Weighted Anderson clusters for a spin-½ Heisenberg strip with five sites, one square and two hexagons per cell

Each cell n ∈ ℤ has spins aₙ, bₙ, cₙ, dₙ and fₙ of length ½ (ħ = 1), and

H = Σₙ [aₙ·bₙ + aₙ·dₙ + bₙ·cₙ + bₙ·fₙ + cₙ·dₙ + dₙ·bₙ₊₁ + fₙ·aₙ₊₁].

Bound the ground-state energy per cell, e, by sharing each coupling among its copies in a finite cluster, equally and then optimally.

Gaps and percentage ranges come from the printed, rounded bounds, and the ranges are rounded outwards (lower ends down, upper ends up).

If the translates of K add up to H, then e is at least K's lowest level. All bounds are verified and rounded outwards. On the consecutive sites d₁, f₁, a₂, b₂, c₂, d₂, f₂ (written d₁…f₂), equal shares give

K = a₂·b₂ + a₂·d₂ + b₂·c₂ + b₂·f₂ + c₂·d₂ + d₁·b₂ + f₁·a₂.

The sectors of K begin at −2.8914 for total spin ½ (14 multiplets), −2.410 for 3/2 (14), −0.957 for 5/2 (6) and 1.75 for 7/2 (1). So e ≥ −2.892.

On c₁…f₂, equal shares give

K = a₂·b₂ + a₂·d₂ + b₂·c₂ + b₂·f₂ + (1/2) (c₁·d₁ + c₂·d₂) + d₁·b₂ + f₁·a₂.

The sectors of K begin at −2.9002 for total spin 0 (14 multiplets), −2.657 for 1 (28), −2.205 for 2 (20), −0.920 for 3 (7) and 1.75 for 4 (1). So e ≥ −2.901.

The lowest multiplet has ⟨c₁·d₁⟩ = −0.64 and ⟨c₂·d₂⟩ = −0.51. To first order, moving part of a positive coupling to a copy with a higher mean raises the level. Optimizing and rounding gives

K = a₂·b₂ + a₂·d₂ + b₂·c₂ + b₂·f₂ + 0.25 c₁·d₁ + 0.75 c₂·d₂ + d₁·b₂ + f₁·a₂.

The sectors of K begin at −2.881 for total spin 0, −2.719 for 1, −2.289 for 2, −0.934 for 3 and 1.75 for 4. So e ≥ −2.881.

Matrix-product states of bond dimension χ give e ≤ −2.275 (χ = 2), −2.577 (χ = 4), −2.624 (χ = 8), −2.635 (χ = 16) and −2.637 (χ = 32 to 48). For 13 of the 31 clusters tried, picked by their results, the table has the lower bound with equal shares, that level's total spin, and the bound with optimized shares. A gap is the distance to −2.637 as a fraction of |e| ≈ 2.637.

cluster | spins | states | equal shares | total spin | gap | optimized | gap | time
d₁…f₂ | 7 | 128 | −2.892 | ½ | 9.7% | −2.892 | 9.7% | 0.01 s
a₁…c₂ | 8 | 256 | −2.991 | 0 | 13% | −2.956 | 12% | 0.03 s
b₁…d₂ | 8 | 256 | −3.035 | 0 | 15% | −3.031 | 15% | 0.02 s
c₁…f₂ | 8 | 256 | −2.901 | 0 | 10% | −2.881 | 9.3% | 0.02 s
d₁…a₃ | 8 | 256 | −2.910 | 0 | 10% | −2.883 | 9.3% | 0.03 s
f₁…b₃ | 8 | 256 | −2.956 | 0 | 12% | −2.915 | 11% | 0.04 s
d₁…b₃ | 9 | 512 | −2.845 | ½ | 7.9% | −2.767 | 4.9% | 0.08 s
c₁…b₃ | 10 | 1024 | −2.981 | 0 | 13% | −2.765 | 4.9% | 0.1 s
b₁…b₃ | 11 | 2048 | −2.880 | ½ | 9.2% | −2.724 | 3.3% | 0.1 s
a₁…b₃ | 12 | 4096 | −2.864 | 0 | 8.6% | −2.718 | 3.1% | 0.3 s
c₁…f₃ | 13 | 8192 | −2.765 | ½ | 4.9% | −2.708 | 2.7% | 0.4 s
d₁…a₄ | 13 | 8192 | −2.774 | ½ | 5.2% | −2.704 | 2.5% | 0.4 s
d₁…b₄ | 14 | 16384 | −2.790 | 0 | 5.8% | −2.696 | 2.2% | 2 s

So −2.696 ≤ e ≤ −2.637. The lower bound comes from the row d₁…b₄, whose shares are listed below. Optimized, b₁…b₃ already beats the −2.765 of 13 spins with equal shares. The cluster b₁…d₂, which cuts a₁·b₁, a₁·d₁, d₀·b₁ on the left and b₂·f₂, d₂·b₃ on the right, leaves an optimized gap of 0.394, which is 1.6 times the 0.244 of c₁…f₂, which cuts a₁·d₁, b₁·c₁, b₁·f₁ on the left and d₂·b₃, f₂·a₃ on the right.

On d₁…b₄, the rounded shares below, listed from left to right, prove e ≥ −2.696. At the optimum, some state of the lowest level gives all copies of a term one mean. The means are uncertified.

term | copies' means at equal shares | new shares | common mean at the optimum | trial state
aₙ·bₙ | −0.25, −0.28, −0.54 | 0.32, 0.71, −0.03 | −0.325 | −0.331
aₙ·dₙ | −0.37, −0.39 | 0.44, 0.56 | −0.352 | −0.351
bₙ·cₙ | −0.35, −0.41 | 0.41, 0.59 | −0.380 | −0.387
bₙ·fₙ | −0.38, −0.44 | 0.49, 0.51 | −0.375 | −0.356
cₙ·dₙ | −0.52, −0.47 | 0.55, 0.45 | −0.494 | −0.495
dₙ·bₙ₊₁ | −0.41, −0.18, −0.31 | 0.17, 0.67, 0.16 | −0.294 | −0.265
fₙ·aₙ₊₁ | −0.54, −0.43, −0.41 | 0.22, 0.72, 0.06 | −0.476 | −0.453

The classical energy is −1.75, so fluctuations deepen it by 50.6 to 54.1%. Linear spin-wave theory gives −2.5447, above [−2.696, −2.637].

With coupling J on fₙ·aₙ₊₁, the cluster c₁…f₂ has these rounded best shares. The upper bounds use χ ≤ 16.

J | equal-share bound | shares of cₙ·dₙ | e ≥ | e ≤
0.25 | −2.567 | 0, 1 | −2.514 | −2.370
0.5 | −2.659 | 0.1, 0.9 | −2.618 | −2.440
1.5 | −3.194 | 0.25, 0.75 | −3.185 | −2.886
2 | −3.517 | 0.3, 0.7 | −3.512 | −3.176